Magnetization steps of spins 1/2 on a 27-site fragment of the simple cubic lattice

All 27 sites have spin s = 1/2. H = Σ J Sᵢ·Sⱼ over 54 bonds:
J = 1 on 1–2, 1–4, 1–10, 2–3, 2–5, 2–11, 3–6, 3–12, 4–5, 4–7, 4–13, 5–6, 5–8, 5–14, 6–9, 6–15, 7–8, 7–16, 8–9, 8–17, 9–18, 10–11, 10–13, 10–19, 11–12, 11–14, 11–20, 12–15, 12–21, 13–14, 13–16, 13–22, 14–15, 14–17, 14–23, 15–18, 15–24, 16–17, 16–25, 17–18, 17–26, 18–27, 19–20, 19–22, 20–21, 20–23, 21–24, 22–23, 22–25, 23–24, 23–26, 24–27, 25–26, 26–27
Bound the lowest energy E(S) of each total spin. With M the total Sᶻ, which M are provably the ground state's in H − hM?

Bounds on E(S) are rounded outwards (lower ones down, upper ones up). Gaps, steps and percentages come from the printed numbers.

The polarized state has E(27/2) = 54×0.25 = 13.5. A magnon Σ uᵢS⁻ᵢ lowers this by ε if εuᵢ = Σⱼ J sⱼ(uᵢ − uⱼ). Here Σⱼ J sⱼ is 1.5 on {1,3,7,9,19,21,25,27}, 2 on {2,4,6,8,10,12,16,18,20,22,24,26}, 2.5 on {5,11,13,15,17,23} and 3 on {14}, which leads to ε(ε − 1/2)³(ε − 1)³(ε − 3/2)⁴(ε − 2)⁶(ε − 5/2)³(ε − 3)³(ε − 7/2)³(ε − 9/2) = 0. The largest ε is 4.5. Magnons are bosons whose hard cores and SᶻSᶻ repulsion (J > 0) only raise the energy, so E(27/2 − k) ≥ 13.5 − 4.5k, and ε is the saturation field. A mode with this ε has u = 4 on {5,11,13,15,17,23}, 1 on {1,3,7,9,19,21,25,27}, −2 on {2,4,6,8,10,12,16,18,20,22,24,26} and −8 on {14}.

For S = 9/2, split H − (72/37)M into solvable pieces and their symmetry images, whose minima add up to a lower bound. S(A) sums the spins on the sites A, and a ⊗ b → c gives the sizes of two spins and of their sum. M′ is a piece's own M:
  (3/37) S₁·S₂ − (3/37)M′ is least at 1/2 ⊗ 1/2 → 0: (3/37)×(−3/4) − (3/37)×0 = −9/148 [24 images]
  (12/37) S₅·S₁₄ − (12/37)M′ is least at 1/2 ⊗ 1/2 → 0: (12/37)×(−3/4) − (12/37)×0 = −9/37; likewise S₁₁·S₁₄, S₁₃·S₁₄, S₁₄·S₁₅, S₁₄·S₁₇ and S₁₄·S₂₃
  (4/37) S₂·S(1,3) − (6/37)M′ is least at 1/2 ⊗ 1 → 1/2: (4/37)×(−1) − (6/37)×(1/2) = −7/37 [12 images]
  (7/37) S₅·S(2,4,6,8,14) is least at 1/2 ⊗ 5/2 → 2: (7/37)×(−7/4) = −49/148 [6 images]
  (18/37) S₁₄·S(5,11,13,15,17,23) is least at 1/2 ⊗ 3 → 5/2: (18/37)×(−2) = −36/37
  (15/37) S(1,5)·S(2,4) − (15/37)M′ is least at 1 ⊗ 1 → 0: (15/37)×(−2) − (15/37)×0 = −30/37 [24 images]
Bonds in several pieces get their full J: 2×15/37 + 4/37 + 3/37 = 1 on 1–2; 2×15/37 + 7/37 = 1 on 2–5; 18/37 + 12/37 + 7/37 = 1 on 5–14 (and bonds equivalent by symmetry). The pieces' fields total 3×15/37 + 3×6/37 + 3×3/37 = 72/37 on 1, 3, 7, 9, 19, 21, 25, 27; 4×15/37 + 6/37 + 2×3/37 = 72/37 on 2, 4, 6, 8, 10, 12, 16, 18, 20, 22, 24, 26; 4×15/37 + 12/37 = 72/37 on 5, 11, 13, 15, 17, 23; 6×12/37 = 72/37 on 14. The sum is −24×9/148 − 6×9/37 − 12×7/37 − 6×49/148 − 36/37 − 24×30/37 = −2043/74, so at M = S, E(S) ≥ −2043/74 + (72/37)S.

A moment bound minimizes ⟨H⟩ requiring only ⟨O†O⟩ ≥ 0 for spin polynomials O of a given degree, and that S² acts as S(S+1) in the moments used. From degree 2 it also uses two facts about a sector's lowest state: ⟨[H, Sᵢ·Sⱼ×Sₖ]⟩ = 0, and ⟨[O, [H, O]]⟩ ≥ 0 for O = Σ c Sᵢ·Sⱼ. At S = 9/2 the sizes are 20 (<0.1 s) and 1319 (8 s) moments. Certified bounds on E(S), with the pieces retuned for each S:
S | multiplets | magnons ≥ | pieces ≥ | degree 1 ≥ | degree 2 ≥ | trial ≤
25/2 | 26 | 9.000 | 9.000 | −16.719 | 8.999 | 9.000
23/2 | 324 | 4.500 | 4.500 | −20.301 | 4.963 | 5.046
21/2 | 2574 | 0.000 | 0.000 | −23.583 | 1.186 | 1.386
19/2 | 14,625 | −4.500 | −4.193 | −26.567 | −2.287 | −1.979
17/2 | 63,180 | −9.000 | −8.135 | −29.259 | −5.411 | −5.028
15/2 | 215,280 | −13.500 | −11.902 | −31.659 | −8.199 | −7.760
13/2 | 592,020 | −18.000 | −14.648 | −33.772 | −10.669 | −10.190
11/2 | 1,332,045 | −22.500 | −16.765 | −35.599 | −12.822 | −12.324
9/2 | 2,466,750 | −27.000 | −18.852 | −37.143 | −14.651 | −14.160
7/2 | 3,749,460 | −31.500 | −20.000 | −38.403 | −16.151 | −15.689
5/2 | 4,601,610 | −36.000 | −20.000 | −39.383 | −17.315 | −16.902
3/2 | 4,345,965 | −40.500 | −20.000 | −40.081 | −18.134 | −17.793
1/2 | 2,674,440 | −45.000 | −20.000 | −40.501 | −18.576 | −18.347

Relative to the spectrum's width, about 13.5 + 18.347 = 31.847, the worst gaps to the trial energies are 84% for magnons (at S = 1/2), 15% for pieces (at S = 9/2), 81% for degree 1 (at S = 25/2) and 1.6% for degree 2 (at S = 11/2).

M = S is lowest wherever its trial energy − hS is below the lower bound − hS′ of every other spin S′. That proves these steps below saturation:
  M = 1/2 between h = 0 and −18.134 + 18.347 = 0.213
  M = 23/2 between h = 5.046 − 1.186 = 3.86 and 9 − 5.046 = 3.954
  M = 25/2 between h = 9 − 4.963 = 4.037 and 13.5 − 9 = 4.5
The widest of these, at 25/27 of the full M, spans 10% of the saturation field. The table leaves M = 3/2, 5/2, 7/2, 9/2, 11/2, 13/2, 15/2, 17/2, 19/2 and 21/2 undecided. The graph is bipartite, so Lieb–Mattis gives S = 1/2 at h = 0 without any numerics.